Cutting a C₂₃H₁₇ radical with four hexagons into fragments: lower bounds in the Hubbard model

The molecule is C₂₃H₁₇, with the SMILES C=Cc1cc2cc3ccccc3cc2cc1[CH]c1ccccc1. Its 23 carbons, numbered in that order, have one π orbital each, and the 26 bonds are 1–2–…–23, 3–16, 5–14, 7–12 and 18–23. The Hamiltonian is H = −t Σ hᵢⱼ + U Σ nᵢ↑nᵢ↓, where hᵢⱼ = Σσ (c†ᵢσ cⱼσ + h.c.) hops along a bond. Here t = 1 and U = 2, so energies are in units of t.

We bound E₀, the lowest energy of this finite lattice model with 23 π electrons, using interacting pieces of at most six atoms.

Bounds are rounded outwards (lower ones down, upper ones up), unless marked “about”. Gaps and percentages come from the printed numbers.

From above, the best determinant found gives −19.812 and a matrix-product state of bond dimension 300 gives E₀ ≤ −21.257, with a hopping energy of −29.5. For a lower bound, put xᵢ = nᵢ − 1 and qᵢ = xᵢ²/2. Since Σxᵢ = 0, the on-site terms equal 2Σqᵢ. If H is cut into pieces, E₀ is at least the sum of their lowest eigenvalues, each taken over all electron numbers N and spins S (Anderson's bound).

Start with the stars (an atom and its neighbours). A piece that lies inside a larger one is dropped. Each term is shared equally among those of the 22 pieces that contain it. Like pieces share a row.

piece | how many | N, S | energy ≥
−h₁₂ − (1/2)h₂₃ + 2q₁ + q₂ + (1/2)q₃ | 1 | 3, 1/2 | −1.5875
−(1/2)(h₂₃ + h₃₄ + h₃,₁₆) + q₂ + (1/2)(q₃ + q₁₆) + (2/3)q₄ | 1 | 4, 1 | −1.3557
−(1/2)(h₃₄ + h₄₅) + (1/2)(q₃ + q₅) + (2/3)q₄ | 5 | 3, 1/2 | −1.0971
−(1/2)(h₃,₁₆ + h₁₅,₁₆ + h₁₆,₁₇) + (1/2)(q₃ + q₁₆) + (2/3)(q₁₅ + q₁₇) | 5 | 4, 1 | −1.3877
−(1/2)(h₇₈ + h₈₉) + (1/2)q₇ + (2/3)(q₈ + q₉) | 4 | 3, 1/2 | −1.0743
−(1/2)(h₈₉ + h₉,₁₀) + (2/3)(q₈ + q₉ + q₁₀) | 5 | 3, 1/2 | −1.0513
−(1/2)(h₁₇,₁₈ + h₁₈,₁₉ + h₁₈,₂₃) + (2/3)(q₁₇ + q₁₉ + q₂₃) + (1/2)q₁₈ | 1 | 4, 1 | −1.3690

So E₀ ≥ −1.5875 − 1.3557 − 5×1.0971 − 5×1.3877 − 4×1.0743 − 5×1.0513 − 1.3690 = −26.2899. The pieces' ground states disagree: ⟨h₇₈⟩ is 1.11 in {6, 7, 8, 12} but 1.41 in {7, 8, 9} (the symmetry-averaged trial state has 1.03), and ⟨q₃⟩ is 0.068 in {1, 2, 3} but 0.216 in {2, 3, 4, 16} (the trial state has 0.190). Moving a little of a term to the piece where it contributes the higher energy raises the sum.

The next table tunes the shares, then adds a free-electron piece that spans the whole graph (its minimum is −Σ|one-electron levels|), and then lets overlapping pieces trade terms Sᵢ·Sⱼ, xᵢxⱼ and longer hops that cancel in the sum. A linking piece is a bond that those rings miss, with its neighbours if that makes at most six.

pieces | how many | atoms in each | equal | tuned | free piece | trades | gap/hopping energy | seconds
bonds | 26 | 2 | −41.80 | −41.76 | −28.34 | −28.34 | 24% | 6.0
stars | 22 | 3–4 | −26.29 | −24.10 | −23.99 | −23.87 | 8.9% | 7.6
connected triples | 36 | 3 | −28.69 | −27.10 | −25.08 | −25.00 | 13% | 16
hexagons with linking pieces | 7 | 5–6 | −25.27 | −24.26 | −23.52 | −23.12 | 6.3% | 19
connected sets of four | 56 | 4 | −28.86 | −23.88 | −23.77 | −22.99 | 5.9% | 84
bonds with all their neighbours | 25 | 4–6 | −26.37 | −23.52 | −23.44 | −22.25 | 3.4% | 70

For the bonds with all their neighbours, the three steps remove 56%, 2% and 23% of the equal shares' gap. The connected sets of four end above the hexagons with linking pieces, although the latter have up to six atoms. Without the free piece, the tuned bonds do worse than simply dropping U, which gives about −31.10.

Here is a whole certificate on the hexagons with linking pieces, with the shares from the column “free piece” rounded. A piece's slack is its mean in the trial state less its bound.

piece | copies | N, S | energy ≥ | slack
−h₁₂ − 0.9h₂₃ − 0.4h₃₄ − 0.3h₃,₁₆ + 2(q₁ + q₂ + q₃) + 0.5q₄ − 0.1q₁₆ | 1 | 4, 0 or 6, 0 | −2.212 | 0.125
−0.3(h₃₄ + h₅,₁₄) − 0.5(h₄₅ + h₁₄,₁₅) − 0.2h₁₅,₁₆ − 0.1(q₃ + q₁₆) + 1.5q₄ + 1.3q₅ + 1.4q₁₄ + 1.8q₁₅ | 1 | 6, 0 | −1.362 | 0.490
−0.4h₃,₁₆ − 0.5h₁₅,₁₆ − 0.6h₁₆,₁₇ − 0.1h₁₇,₁₈ + 0.1q₃ + 0.2q₁₅ + 2.3q₁₆ + q₁₇ − 0.1q₁₈ | 1 | 5, 1/2 | −1.201 | 0.174
−0.4(h₅₆ + h₆₇ + h₁₂,₁₃ + h₁₃,₁₄) − 0.1h₅,₁₄ − 0.2h₇,₁₂ + 0.7q₅ + 2(q₆ + q₁₃) + 0.9(q₇ + q₁₂) + 0.6q₁₄ | 1 | 6, 0 | −1.279 | 0.472
−0.5(h₇₈ + h₁₁,₁₂) − 0.2h₇,₁₂ − 0.9(h₈₉ + h₁₀,₁₁) − h₉,₁₀ + 1.1(q₇ + q₁₂) + 2(q₈ + q₉ + q₁₀ + q₁₁) | 1 | 6, 0 | −3.258 | 0.295
−0.1h₁₆,₁₇ − 0.7(h₁₇,₁₈ + h₁₈,₁₉ + h₁₈,₂₃) − 0.1q₁₆ + q₁₇ + 2.4q₁₈ | 1 | tie, 4 to 6 electrons | −1.890 | 0.183
−0.2(h₁₈,₁₉ + h₁₈,₂₃) − (h₁₉,₂₀ + h₂₀,₂₁ + h₂₁,₂₂ + h₂₂,₂₃) − 0.3q₁₈ + 2(q₁₉ + q₂₀ + q₂₁ + q₂₂ + q₂₃) | 1 | 6, 0 | −3.897 | 0.128
−0.1(h₂₃ + h₈₉ + h₁₀,₁₁ + h₁₈,₁₉ + h₁₈,₂₃) − 0.3(h₃₄ + h₃,₁₆ + h₁₅,₁₆ + h₁₆,₁₇) − 0.5(h₄₅ + h₇₈ + h₁₁,₁₂ + h₁₄,₁₅) − 0.6(h₅₆ + h₅,₁₄ + h₆₇ + h₇,₁₂ + h₁₂,₁₃ + h₁₃,₁₄) − 0.2h₁₇,₁₈ | 1 | free | −8.530 | 0.505

So E₀ ≥ −2.212 − 1.362 − 1.201 − 1.279 − 3.258 − 1.890 − 3.897 − 8.530 = −23.629. The slacks add up to 2.372, which is this certificate's gap, and 21% of that lies in the free piece. The best entry in the table of all the cuts gives −22.25 ≤ E₀ ≤ −21.257.